22 spin-polarized electrons on Haldane's sphere at 2l = 40 with V₁ repulsion

N = 22 spin-polarized electrons share the 41 orbitals of one Landau level on a sphere, a finite shell with l = 20. That is one flux quantum below the value 2l = 2 N − 3 of the Moore–Read ν = 1/2 state. With n_m the number of pairs of angular momentum 2l − m (m odd), and Haldane's pseudopotentials V_m as coefficients,
H = n₁.
Bound the ground-state energy E.

Bounds are rounded outwards (lower ones down, upper ones up), and the certificate's constant down. Gaps come from the printed numbers.

The 20 numbers n_m ≥ 0 sum to 231. Spread evenly over the pair states they give 22.25, the mean energy of all 2.4×10¹¹ states. The occupations 10001111110000001111111100000001111110001 of the L_z orbitals give E ≤ 15.56. An unrestricted determinant (0.6 s) gives E ≤ 14.45. Gaps to the best upper bound are given as shares of the 7.80 gained below that mean.

Minimizing ⟨H⟩ over mean n_m, under conditions that every state obeys, bounds E from below. The rank-k density multipole has the square G_k = 22 + 2 Σ R_k(m) n_m ≥ 0, where the 6j symbol in R_k(m) = 41(−1)^m{20 20 40−m; 20 20 k} makes it a polynomial in x = (40 − m)(41 − m)/840 − 1: R₁ = x, R₂ = (840 x² + x − 280)/559. The 19 holes form h_m = n_m − (3/41) w_m ≥ 0 pairs in a channel of w_m states, so n₁ ≥ 237/41, n₃ ≥ 225/41, n₅ ≥ 213/41 and so on.
The G_k with k ≤ 5 leave the bound at the trivial 0.
With G₁, …, G₆ alone, the minimum 1.58 has n₁ ≈ 1.58, n₃ ≈ 60.54, n₉ ≈ 5.20, n₁₁ ≈ 80.88, n₂₁ ≈ 5.38, n₂₃ ≈ 64.11 and n₃₉ ≈ 13.31, where R₆ ≈ −0.393, −0.083, −0.101, −0.304, 0.283, 0.087, 0.950 and G₁ = G₂ = G₃ = G₄ = G₅ = G₆ = 0. Dually, with rounded multipliers, every V_m ≥ 0.1495 + 0.4623 R₁ + 0.6576 R₂ + 0.7212 R₃ + 0.6007 R₄ + 0.3886 R₅ + 0.1662 R₆, and Σ R_k n_m ≥ −11, so E ≥ 231·0.1495 − 11·2.9966 ≥ 1.57.
With G₁, …, G₈ alone, the minimum 2.69 has n₁ ≈ 2.696, n₃ ≈ 57.34, n₉ ≈ 26.89, n₁₁ ≈ 52.81, n₁₉ ≈ 14.68, n₂₁ ≈ 48.46, n₃₁ ≈ 17.27 and n₃₃ ≈ 10.86, where R₇ ≈ −0.456, 0.185, −0.298, −0.103, −0.097, −0.296, 0.396, 0.181 and G₁ = G₂ = G₃ = G₄ = G₅ = G₆ = G₇ = 0. Dually, again with rounded multipliers, every V_m ≥ 0.1664 + 0.4752 R₁ + 0.6881 R₂ + 0.7469 R₃ + 0.6416 R₄ + 0.4312 R₅ + 0.2097 R₆ + 0.0588 R₇, so E ≥ 231·0.1664 − 11·3.2515 ≥ 2.67.
With G₁, …, G₁₀ alone, the minimum 2.72 has n₁ ≈ 2.72, n₃ ≈ 57.26, n₉ ≈ 27.75, n₁₁ ≈ 51.46, n₁₉ ≈ 20.17, n₂₁ ≈ 41.65, n₂₉ ≈ 4.65, n₃₁ ≈ 22.08 and n₃₉ ≈ 3.25, where R₁₀ ≈ −0.299, 0.142, 0.151, −0.208, −0.013, −0.261, 0.171, −0.195, 0.869 and G₁ = G₂ = G₃ = G₄ = G₅ = G₆ = G₇ = G₁₀ = 0.
Each row gives the bound, and the multipole that its minimum violates most, both from unrounded n_m.
conditions | E ≥ | gap | worst multipole | time
G_k, k ≤ 5 | 0.00 | 185% | G₆ = −75 | 3 ms
G_k, k ≤ 6 | 1.58 | 165% | G₁₅ = −86 | 4 ms
G_k, k ≤ 8 | 2.69 | 151% | G₂₆ = −23 | 6 ms
G_k, k ≤ 10 | 2.72 | 150% | G₁₃ = −29 | 7 ms
G_k, k ≤ 12 | 2.76 | 150% | G₁₅ = −37 | 10 ms
G_k, k ≤ 16 | 4.44 | 128% | G₁₇ = −24 | 30 ms
G_k, k ≤ 20 | 5.09 | 120% | G₂₇ = −13 | 70 ms
G_k, k ≤ 28 | 5.16 | 119% | all ≥ 0 | 60 ms
all G_k, holes | 5.78 | 111% | all ≥ 0 | 3 s

A rounded certificate for the full linear program subtracts
h₁
from H, leaving the constant 5.78048 and pair energies ≥ 0.00000. So E ≥ 0 + 5.78048 ≥ 5.78. The best trial state's excess of 8.67 over that sits, by unrounded values, in h₁ (100%).

For cubic O, O†O + OO† has no three-body part, so it constrains the n_m too. Its positivity for O = a†a†a† (T1: 55 blocks up to 7×7, 0.2 s) gives 7.77 (gap 86%). Adding O = a†a†a (T2: 59 blocks up to 20×20, 0.7 s) gives 10.30 (gap 53%). In all, 10.30 ≤ E ≤ 14.45, with the lower bound from the run with T2, whose own certificate isn't printed.

The mean n_m for m ≤ 19 at each optimum, and the structure factor from all the unrounded n_m (uncertified):
m | x | spread evenly | linear program | + T1, T2 | best trial
1 | 0.86 | 22.25 | 5.78 | 10.30 | 14.45
3 | 0.67 | 21.13 | 43.11 | 33.18 | 26.28
5 | 0.50 | 20.00 | 17.66 | 19.62 | 21.49
7 | 0.34 | 18.87 | 4.90 | 13.29 | 15.71
9 | 0.18 | 17.75 | 18.63 | 16.72 | 16.67
11 | 0.04 | 16.62 | 25.75 | 20.97 | 18.83
13 | −0.10 | 15.49 | 18.80 | 17.99 | 18.05
15 | −0.23 | 14.37 | 12.99 | 14.80 | 14.99
17 | −0.34 | 13.24 | 5.94 | 11.50 | 12.13
19 | −0.45 | 12.11 | 20.64 | 10.80 | 10.88
G_k/22 for k = 1, …, 12, linear program: 0, 0, 0, 0, 0, 0, 1.76, 2.18, 2.20, 0.71, 0, 0.78.
+ T1, T2: 0.00, 0.03, 0.08, 0.16, 0.27, 0.47, 1.16, 1.82, 1.10, 0.76, 0.57, 0.43.
Best trial: 0.04, 0.12, 0.22, 0.32, 0.43, 0.55, 0.92, 1.31, 0.67, 0.62, 0.58, 0.53.

Adding ⟨H⟩ ≤ 14.46 (just above the upper bound) and extremizing each quantity proves that every ground state has 19.87 ≤ ⟨n₃⟩ ≤ 33.99, 4.19 ≤ ⟨G₈⟩ ≤ 57.64 and G₁ ≤ 19.9. As L(L + 1) = 420 G₁, its angular momentum is L ≤ 90, out of a possible 209.